One proton and three neutrons in the 0f7/2 shell with a delta force: bounds on the lowest I = 7, T = 1 level

One proton and three neutrons occupy one j = 7/2 orbit, a finite basis of 16 states, as in the simplest model of ⁴⁴Sc on a ⁴⁰Ca core. In MeV,
H = −2 n₀ − 1.57 n₁ − 0.48 n₂ − 0.74 n₃ − 0.23 n₄ − 0.7 n₅ − 0.12 n₆ − 1.22 n₇,
where n_J counts the pairs of angular momentum J = 0, …, 7 (isospin 1 for even J, 0 for odd). The pair energies are those of an attractive contact force whose spin-triplet strength is 1.5 times its singlet strength, scaled and rounded. Bound E, the lowest of the four levels with total spin I = 7 and isospin T = 1.

After allowing for any numerical error, bounds are rounded outwards (lower ones down, upper ones up), and the certificate's collected terms down. Gaps and percentages come from the printed numbers.

⟨H⟩ depends only on the mean n_J ≥ 0, so minimizing it under any conditions that every state obeys bounds E from below. There are 4·3/2 = 6 pairs, so E ≥ 6·(−2) = −12. Written as a sum over pairs, T² fixes Y = n₀ + n₂ + n₄ + n₆ at T(T + 1)/2 + 3·4·2/8 = 4. Likewise I² fixes X = 2 n₁ + 6 n₂ + 12 n₃ + 20 n₄ + 30 n₅ + 42 n₆ + 56 n₇ at I(I + 1) + 4·2·j(j + 1) = 56 + 126 = 182. These sum rules give −7.31, at n₀ = 7/3, n₆ = 5/3 and n₇ = 2.

The square of the rank-k multipole operator (k = 2, …, 7) can't be negative. Recoupled into pairs, it is G_k = 4 + 2 Σ R_k(J) n_J ≥ 0, with R_k(J) = −8(−1)^J{7/2 7/2 J; 7/2 7/2 k} (a 6j symbol). The isovector one (k ≥ 1) is G′_k = 12 + 2 (Σ_(J even) − 3 Σ_(J odd)) R_k(J) n_J ≥ 0. The SO(5) quasi-spin Casimir gives n₀ = [(4 − v)(18 − v)/4 + t(t + 1) − 2]/8 at seniority v and reduced isospin t. State counting allows (v, t) = (2, 0) and (4, 1), with n₀ = 3/4 and 0, so n₀ ≤ 3/4.

Of these 14 inequalities the minimum violates five. Each step imposes the violated one that raises the bound most. Only the closest runners-up are named, and bounds come from the unrounded minima.
1. Imposing n₀ ≤ 3/4 gives E ≥ −5.00, at n₀ = 3/4, n₂ = 133/72, n₆ = 101/72 and n₇ = 2. In its place, G₃ (which was −1.5) would give −6.75, G₅ (which was −1.0) would give −6.86 and G₇ (which was −0.67) would give −6.97.
2. G′₁ = 12 − (126 n₀ − 354 n₁ + 102 n₂ − 234 n₃ + 46 n₄ − 18 n₅ − 42 n₆ + 294 n₇)/63 is −8/9 there. Imposing G′₁ ≥ 0 gives E ≥ −4.99, at n₀ = 3/4, n₁ ≈ 0.0648, n₂ = 7/4, n₆ = 3/2 and n₇ ≈ 1.94.
Now all 14 hold. For a certificate, subtract the conditions with rounded multipliers, collect terms, and give all 6 pairs the lowest coefficient:
H ≥ H − 1.46 (3/4 − n₀) − 0.01385 G′₁ − 1.154 (Y − 4) − 0.00912 (X − 182)
≥ 5.014 − 1.667 n₀ − 1.667 n₁ − 1.667 n₂ − 0.901 n₃ − 1.557 n₄ − 0.978 n₅ − 1.667 n₆ − 1.667 n₇
≥ 5.014 − 6·1.667 ≥ −4.99.
Leaving out one group at a time, the linear program falls to −6.45 without seniority and to −5.00 without the G′_k, and can spare the even-rank G_k or the odd-rank G_k.

Trial states in this sector bound E from above. One of greatest G₂, with n_J ≈ 0.53, 0.23, 0.86, 0.22, 0.96, 0.07, 1.66, 1.48, gives E ≤ −4.26. The best I = 7, T = 1 vector in 11 determinants (8 ms), with n_J ≈ 0.69, 0.13, 0.65, 0.19, 1.05, 0.25, 1.60, 1.42, gives E ≤ −4.39. The best vector's excess of 0.60 MeV over −4.99 comes from the certificate's terms (multiplier times value in the unrounded state), led by 0.689·0.252 for n₅ (29%), 0.766·0.192 for n₃ (25%), 0.11·1.05 for n₄ (19%), 1.46·0.0561 for (3/4 − n₀) (14%) and 0.01385·4.75 for G′₁ (11%). The other 2% is rounding.

For O of the form a†a†a† (T1) or a†a†a (T2), the three-body terms of O†O + OO† ≥ 0 cancel, which leaves 37 matrix conditions on the n_J, of size ≤ 8. Step 2 violates four, above all T2 at rank 7/2 and isospin 1/2. That one implies −6 n₀ + 31 n₁ − 2 n₂ + 15 n₃ + 4 n₄ + 5 n₅ + 5 n₆ − 3 n₇ ≥ 0, where step 2 has −4.3, and this cut alone gives −4.97. With all 37, a minimum (uncertified) has n_J ≈ 0.75, 0.23, 1.42, 0.00, 0.12, 0.00, 1.71, 1.77.
conditions | E ≥ | gap | time
sum rules | −7.31 | 234% | <1 ms
linear program | −4.99 | 48% | 2 ms
+ T1 | −4.99 | 48% | 30 ms
+ T2 | −4.94 | 44% | 70 ms
Gaps to the upper bound are shares of the 1.25 MeV of binding below −3.14, the mean energy of all T = 1 states. So −4.94 ≤ E ≤ −4.39 MeV, with the lower bound from the T2 row, whose own certificate isn't printed.

Nearby spins have these numbers of levels, two lower bounds and upper bound.
I | levels | linear program | + T1, T2 | E ≤
3 | 5 | −5.39 | −5.35 | −4.36
4 | 4 | −5.68 | −5.62 | −4.78
5 | 5 | −5.22 | −5.19 | −4.31
6 | 4 | −5.48 | −5.42 | −4.90
7 | 4 | −4.99 | −4.94 | −4.39
8 | 2 | −3.74 | −3.71 | −3.12
9 | 2 | −3.56 | −3.54 | −3.07
10 | 1 | −3.36 | −3.34 | −2.68
The lowest T = 1 level lies at or below −4.90. Run on all 11 possible spins, listed or not, the linear program leaves I ≤ 7 for it, the least bound among the rest being −3.74 at I = 8. Adding T1 and T2 excludes no more.